Ground-state bootstrap of a soft mode with three components

On the whole of ℝ³, with ħ = 1, H = ½(p_x² + p_y² + p_z²) + V and
  V = (x² + y² + z²) − 0.25(x² + y² + z²)² − 0.5(x²y² + x²z² + y²z²) + 0.1(x² + y² + z²)³ + (x + y + z).
Bound the ground energy E₀ on both sides.

Bounds, including derived ones, are rounded outwards (lower ones down, upper ones up). Widths, growth factors and percentages come from the printed numbers.

Expanded, V = 0.1x⁶ + 0.3x⁴y² + 0.3x⁴z² + 0.3x²y⁴ + 0.6x²y²z² + 0.3x²z⁴ + 0.1y⁶ + 0.3y⁴z² + 0.3y²z⁴ + 0.1z⁶ − 0.25x⁴ − x²y² − x²z² − 0.25y⁴ − y²z² − 0.25z⁴ + x² + y² + z² + x + y + z. The ground state is invariant under (y, z) → (z, y) and (x, y) → (y, x). The partial derivatives of V are
  V_x = 0.6x⁵ + 1.2x³y² + 1.2x³z² + 0.6xy⁴ + 1.2xy²z² + 0.6xz⁴ − x³ − 2xy² − 2xz² + 2x + 1
  V_y = 0.6x⁴y + 1.2x²y³ + 1.2x²yz² + 0.6y⁵ + 1.2y³z² + 0.6yz⁴ − 2x²y − y³ − 2yz² + 2y + 1
  V_z = 0.6x⁴z + 1.2x²y²z + 1.2x²z³ + 0.6y⁴z + 1.2y²z³ + 0.6z⁵ − 2x²z − 2y²z − z³ + 2z + 1
Stationarity, ⟨[H, O]⟩ = 0, gives
  O = xp_x: ⟨p_x²⟩ = 0.6⟨x⁶⟩ + 1.2⟨x⁴y²⟩ + 1.2⟨x⁴z²⟩ + 0.6⟨x²y⁴⟩ + 1.2⟨x²y²z²⟩ + 0.6⟨x²z⁴⟩ − ⟨x⁴⟩ − 2⟨x²y²⟩ − 2⟨x²z²⟩ + 2⟨x²⟩ + ⟨x⟩
  O = p_x: 0.6⟨x⁵⟩ + 1.2⟨x³y²⟩ + 1.2⟨x³z²⟩ + 0.6⟨xy⁴⟩ + 1.2⟨xy²z²⟩ + 0.6⟨xz⁴⟩ − ⟨x³⟩ − 2⟨xy²⟩ − 2⟨xz²⟩ + 2⟨x⟩ + 1 = 0
So E₀ = ⟨ε⟩, with ε = 0.4x⁶ + 1.2x⁴y² + 1.2x⁴z² + 1.2x²y⁴ + 2.4x²y²z² + 1.2x²z⁴ + 0.4y⁶ + 1.2y⁴z² + 1.2y²z⁴ + 0.4z⁶ − 0.75x⁴ − 3x²y² − 3x²z² − 0.75y⁴ − 3y²z² − 0.75z⁴ + 2x² + 2y² + 2z² + 1.5x + 1.5y + 1.5z.

Every state has ⟨O†O⟩ ≥ 0, and the ground state also has ⟨O†[H, O]⟩ ≥ 0, as O cannot lower its energy.

Give weight 1 to x, y and z and weight 3 to each momentum. Both conditions, for all O up to a total weight, and stationarity, for products of two such O, form a semidefinite program in the moments. Its least and greatest ⟨H⟩ bound E₀, and its duals are checked exactly. The width between the bounds is relative to the zero-point energy, E₀ − min V ≈ 2.48.

constraints | free moments | lower | upper | width | seconds
⟨V⟩ with position moments only | 22 | −1.3220 | none | — | 0.04
weight 3, without ⟨O†[H, O]⟩ ≥ 0 | 21 | 0.99 | none | — | 0.06
weight 3 (23 operators) | 28 | 0.99 | 1.90 | 0.37 | 0.1
weight 4 (47 operators) | 62 | 1.135 | 1.210 | 0.030 | 0.8
weight 5 (86 operators) | 114 | 1.15440 | 1.1578 | 0.0014 | 7
weight 6 (150 operators) | 183 | 1.155144 | 1.15527 | 5.1×10⁻⁵ | 39

Trial states give E₀ ≤ 1.176 (Hartree product) and E₀ ≤ 1.155162 (24 oscillator states a variable). The bootstrap's upper bound passes the first at weight 5.

With constraints left out at weight 4, each bound's distance from the opposite end of the best interval, [1.155144, 1.155162], grows by the factor in brackets:

restriction | lower | upper
momenta appear in no product | 1.078 (×3.8) | 1.82 (×12)
no O above weight 3 mixes variables | 1.063 (×4.6) | 1.59 (×7.9)
no O above weight 3 mixes three variables | 1.134 (×1.0) | 1.212 (×1.0)
⟨O†O⟩ only without momenta | 0.04 (×55) | 1.69 (×9.8)
⟨O†O⟩ only to weight 3 | 0.99 (×8.2) | 1.77 (×11)

The same constraints bound other means. The further columns are uncertified.

mean of | certified at weight 4 | a loose optimum at weight 3, without ⟨O†[H, O]⟩ ≥ 0 | Hartree product state
x | [−0.468, −0.443] | −0.45 | −0.45
x² | [0.513, 0.535] | 0.54 | 0.51
xy | [0.186, 0.210] | 0.19 | 0.20
x⁴ | [0.646, 0.681] | 0.73 | 0.62
p_x² | [0.826, 0.864] | 0.77 | 0.85

The covariance of x and y is in [−0.034, 0.014], which leaves its sign open. The variance of x is at least 0.293, so the dipole sum rule makes its polarizability at least 4 × 0.293² ≥ 0.343. A Gaussian with variances 0.28, 0.28 and 0.28, centred at (−0.43, −0.43, −0.43), gives E₀ ≤ 1.2457, above the best upper bound by 3.7% of the zero-point energy.